Three-index conditions on a few orbitals: PSe, (7e, 6o)

The bond length is set to 2.04 Å. H is the Coulomb Hamiltonian of 7 electrons in the 6 natural orbitals of a ²B₂ CASSCF/cc-pVDZ solution, with 21 inner orbitals (12 a₁, 1 a₂, 4 b₁, 4 b₂) kept full. This finite model is defined by its integrals in double precision, and its lower bounds say nothing about the continuum.

Orbitals (C2v labels; main atomic weights):
1 (b₂): π; Se 4p 73%, P 3p 26%
2 (a₁): σ; Se 4p 56%, P 3p 41%
3 (b₁): π; Se 4p 63%, P 3p 36%
4 (b₂): π*; P 3p 72%, Se 4p 27%
5 (b₁): π*; P 3p 61%, Se 4p 37%
6 (a₁): σ*; P 3p 41%, Se 4p 37%

The determinant Φ with occupations |222100⟩ and unpaired spins up lies at −2740.5328 hartree. E is H's lowest doublet eigenvalue, in millihartree (mEh) from there, and −E will be called the correlation energy. On which orbitals must T1 and T2′ be imposed to mend the DQG lower bound?

Energy bounds are rounded outwards (lower ones down, upper ones up). The gaps and percentages that follow come from the printed numbers.

⟨H⟩ is linear in the one- and two-electron density matrices (the moments), so its minimum under conditions that every state obeys is a lower bound, here certified in interval arithmetic. The minimizing moments are called the optimum. With annihilators a, occupations n = a†a and their total N, ⟨B†B⟩ ≥ 0 for any linear combination B of monomials aa (D), a†a† (Q) or a†a (G). For aaa (T1) or a†aa (T2), the three-electron terms cancel in ⟨B†B + BB†⟩ ≥ 0. T2′ is ⟨B†B + CC†⟩ ≥ 0, where C is of type a†aa and B adds single annihilators to it. With S_z = S = 1/2, the sum rules are ⟨X(N↑ − 4)⟩ = ⟨X(N↓ − 3)⟩ = ⟨XS₊⟩ = 0 for X = 1 or a†a.

Full CI (54 ²B₂ functions) gives a state Ψ with the leading weights |222100⟩ 0.922, |220120⟩ 0.031, |121210⟩ 0.016, |211111⟩ 0.012, |112201⟩ 0.0058, |202102⟩ 0.0048 and occupations 1.973, 1.968, 1.901, 1.025, 0.101, 0.032. Ψ proves E ≤ −60.906 and is numerically exact, so a lower bound's gap to that is its own slack. DQG gives E ≥ −63.81 in 0.3 s, a gap of 2.904 mEh, or 4.8% of the correlation energy.

Restricted to k orbitals, T1 and T2′ are matrices with one row for each operator, or C(2k,3) + 2k C(2k,2) + 2k rows. The DQG optimum, with (uncertified) occupations 1.969, 1.964, 1.892, 1.021, 0.119, 0.036, violates them by over 10⁻⁵ on 3 of the 15 pairs, 12 of the 20 triples and 15 of the 15 quadruples of orbitals. An eigenvalue is the least value of a condition's mean square over B with coefficients of norm 1. Each line below adds the conditions on one of the most violated sets to DQG, or on all sets of a size at once, as separate matrices.
orbitals | rows | lowest eigenvalue | E ≥ | DQG gap closed
{3,5} | 32 | −0.0026 | −63.78 | 1.0%
{1,4} | 32 | −0.0021 | −63.78 | 1.0%
{3,5,6} | 116 | −0.0033 | −63.77 | 1.4%
{1,3,5} | 116 | −0.0030 | −63.78 | 1.0%
{2,3,5} | 116 | −0.0028 | −63.78 | 1.0%
{2,3,5,6} | 288 | −0.0053 | −63.21 | 21%
{1,3,4,5} | 288 | −0.0050 | −63.50 | 11%
{1,3,5,6} | 288 | −0.0035 | −63.76 | 1.7%
{3,4,5,6} | 288 | −0.0033 | −63.76 | 1.7%
all pairs | 480 | – | −63.74 | 2.4%
all triples | 2320 | – | −63.48 | 11%
all quadruples | 4320 | – | −62.862 | 33%

Now grow the best of those quadruples, 2 [σ], 3 [π], 5 [π*] and 6 [σ*], by adding each time the orbital that exposes the lowest eigenvalue. The DQG optimum violates T1 on the set. For B = a₅↓a₅↑a₃↓ (braces are anticommutators), {B†, B} = n₃↓n₅↑n₅↓ + (1−n₃↓)(1−n₅↑)(1−n₅↓) = 1 − n₃↓ − n₅↑ − n₅↓ + n₃↓n₅↑ + n₃↓n₅↓ + n₅↑n₅↓ has the mean 0.001 in Ψ, but −0.003 in that optimum.
The DQG optimum violates T2′ on the set. For B = a†₅↓a₆↑a₂↑, {B†, B} = n₂↑(1−n₅↓)n₆↑ + (1−n₂↑)n₅↓(1−n₆↑) = n₅↓ − n₂↑n₅↓ + n₂↑n₆↑ − n₅↓n₆↑ has the mean 0.0013 in Ψ, but −0.0020 in that optimum. With 288 rows on {2,3,5,6} (0.4 s), E ≥ −63.21: 21% of the DQG gap is closed.

Adding orbital 1 or 4 would expose an eigenvalue of −0.0014 or −0.0011, so 1 [π] is next. The previous optimum violates T1 on the enlarged set. For B = a₆↑a₂↑a₁↓, {B†, B} = n₁↓n₂↑n₆↑ + (1−n₁↓)(1−n₂↑)(1−n₆↑) = 1 − n₁↓ − n₂↑ − n₆↑ + n₁↓n₂↑ + n₁↓n₆↑ + n₂↑n₆↑ has the mean 0.0011 in Ψ, but −0.0011 in that optimum.
The previous optimum violates T2′ on the enlarged set. Take B₁ = a†₅↑a₅↓a₂↓, B₂ = a†₁↑a₂↓a₁↓ and B₃ = a†₆↑a₆↓a₂↓.
rounded mean of | Ψ | optimum
{B₁†, B₁} = n₂↓(1−n₅↑)n₅↓ + (1−n₂↓)n₅↑(1−n₅↓) = n₅↑ − n₂↓n₅↑ + n₂↓n₅↓ − n₅↑n₅↓ | 0.01290 | 0.01401
{B₂†, B₂} = (1−n₁↑)n₁↓n₂↓ + n₁↑(1−n₁↓)(1−n₂↓) | 0.00437 | 0.00498
{B₃†, B₃} = n₂↓(1−n₆↑)n₆↓ + (1−n₂↓)n₆↑(1−n₆↓) | 0.00122 | 0.00118
{B₁†, B₂} = −[n₂↓ + (1−n₂↓)]a†₁↑a†₅↓a₅↑a₁↓ = −a†₁↑a†₅↓a₅↑a₁↓ | −0.00241 | −0.00276
{B₁†, B₃} = [n₂↓ + (1−n₂↓)]a†₅↓a†₆↑a₆↓a₅↑ = a†₅↓a†₆↑a₆↓a₅↑ | −0.00255 | −0.00333
{B₂†, B₃} = −[n₂↓ + (1−n₂↓)]a†₁↓a†₆↑a₆↓a₁↑ = −a†₁↓a†₆↑a₆↓a₁↑ | −0.00061 | −0.00124
For B = B₁ + B₂ + 3B₃, the last column gives ⟨B†B + BB†⟩ = 0.01401 + 0.00498 + 9×0.00118 − 2×0.00276 − 6×0.00333 − 6×0.00124 = −0.00333, against 0.00447 in Ψ. With 580 rows on {1,2,3,5,6} (0.9 s), E ≥ −62.898: 31% of the DQG gap is closed.

Orbital 4 [π*] comes last. The previous optimum violates T1 on the enlarged set. Take B₁ = a₅↓a₅↑a₁↓, B₂ = a₅↑a₄↓a₃↓ and B₃ = a₄↓a₄↑a₁↓.
rounded mean of | Ψ | optimum
{B₁†, B₁} = n₁↓n₅↑n₅↓ + (1−n₁↓)(1−n₅↑)(1−n₅↓) = 1 − n₁↓ − n₅↑ − n₅↓ + n₁↓n₅↑ + n₁↓n₅↓ + n₅↑n₅↓ | 0.0379 | 0.0418
{B₂†, B₂} = n₃↓n₄↓n₅↑ + (1−n₃↓)(1−n₄↓)(1−n₅↑) | 0.0172 | 0.0168
{B₃†, B₃} = n₁↓n₄↑n₄↓ + (1−n₁↓)(1−n₄↑)(1−n₄↓) | 0.0016 | 0.0008
{B₁†, B₂} = −[n₅↑ + (1−n₅↑)]a†₁↓a†₅↓a₄↓a₃↓ = −a†₁↓a†₅↓a₄↓a₃↓ | 0.0240 | 0.0262
{B₁†, B₃} = [n₁↓ + (1−n₁↓)]a†₅↑a†₅↓a₄↓a₄↑ = a†₅↑a†₅↓a₄↓a₄↑ | 0.0000 | 0.0002
{B₂†, B₃} = −[n₄↓ + (1−n₄↓)]a†₃↓a†₅↑a₄↑a₁↓ = −a†₃↓a†₅↑a₄↑a₁↓ | 0.0004 | 0.0023
For B = B₁ − 2B₂ + 2B₃, the last column gives ⟨B†B + BB†⟩ = 0.0418 + 4×0.0168 + 4×0.0008 − 4×0.0262 + 4×0.0002 − 8×0.0023 = −0.0102, against 0.0139 in Ψ.
The previous optimum violates T2′ on the enlarged set. Take B₁ = a†₁↓a₆↑a₃↑, B₂ = a†₁↓a₅↑a₂↑ and B₃ = a†₄↓a₆↑a₅↑.
rounded mean of | Ψ | optimum
{B₁†, B₁} = (1−n₁↓)n₃↑n₆↑ + n₁↓(1−n₃↑)(1−n₆↑) = n₁↓ − n₁↓n₃↑ − n₁↓n₆↑ + n₃↑n₆↑ | 0.0396 | 0.0438
{B₂†, B₂} = (1−n₁↓)n₂↑n₅↑ + n₁↓(1−n₂↑)(1−n₅↑) | 0.0214 | 0.0235
{B₃†, B₃} = (1−n₄↓)n₅↑n₆↑ + n₄↓(1−n₅↑)(1−n₆↑) | 0.0091 | 0.0094
{B₁†, B₂} = [(1−n₁↓) + n₁↓]a†₃↑a†₆↑a₅↑a₂↑ = a†₃↑a†₆↑a₅↑a₂↑ | 0.0220 | 0.0242
{B₁†, B₃} = [n₆↑ + (1−n₆↑)]a†₃↑a†₄↓a₅↑a₁↓ = a†₃↑a†₄↓a₅↑a₁↓ | −0.0178 | −0.0205
{B₂†, B₃} = −[n₅↑ + (1−n₅↑)]a†₂↑a†₄↓a₆↑a₁↓ = −a†₂↑a†₄↓a₆↑a₁↓ | −0.0122 | −0.0141
For B = B₁ + B₂ + 3B₃, the last column gives ⟨B†B + BB†⟩ = 0.0438 + 0.0235 + 9×0.0094 + 2×0.0242 − 6×0.0205 − 6×0.0141 = −0.0073, against 0.0069 in Ψ. With 1,024 rows on {1,2,3,4,5,6} (2.2 s), E ≥ −61.147: 92% of the DQG gap is closed, and 0.241 mEh (0.40% of the correlation energy) is left.

Leaving one orbital out loses part of the full gain, from DQG to T1 and T2′ on all orbitals:
orbital | occupation in Ψ | E ≥ | share of the full gain lost
1 [π] | 1.973 | −63.11 | 74%
2 [σ] | 1.968 | −63.30 | 81%
3 [π] | 1.901 | −63.09 | 73%
4 [π*] | 1.025 | −62.898 | 66%
5 [π*] | 0.101 | −63.14 | 75%
6 [σ*] | 0.032 | −63.40 | 85%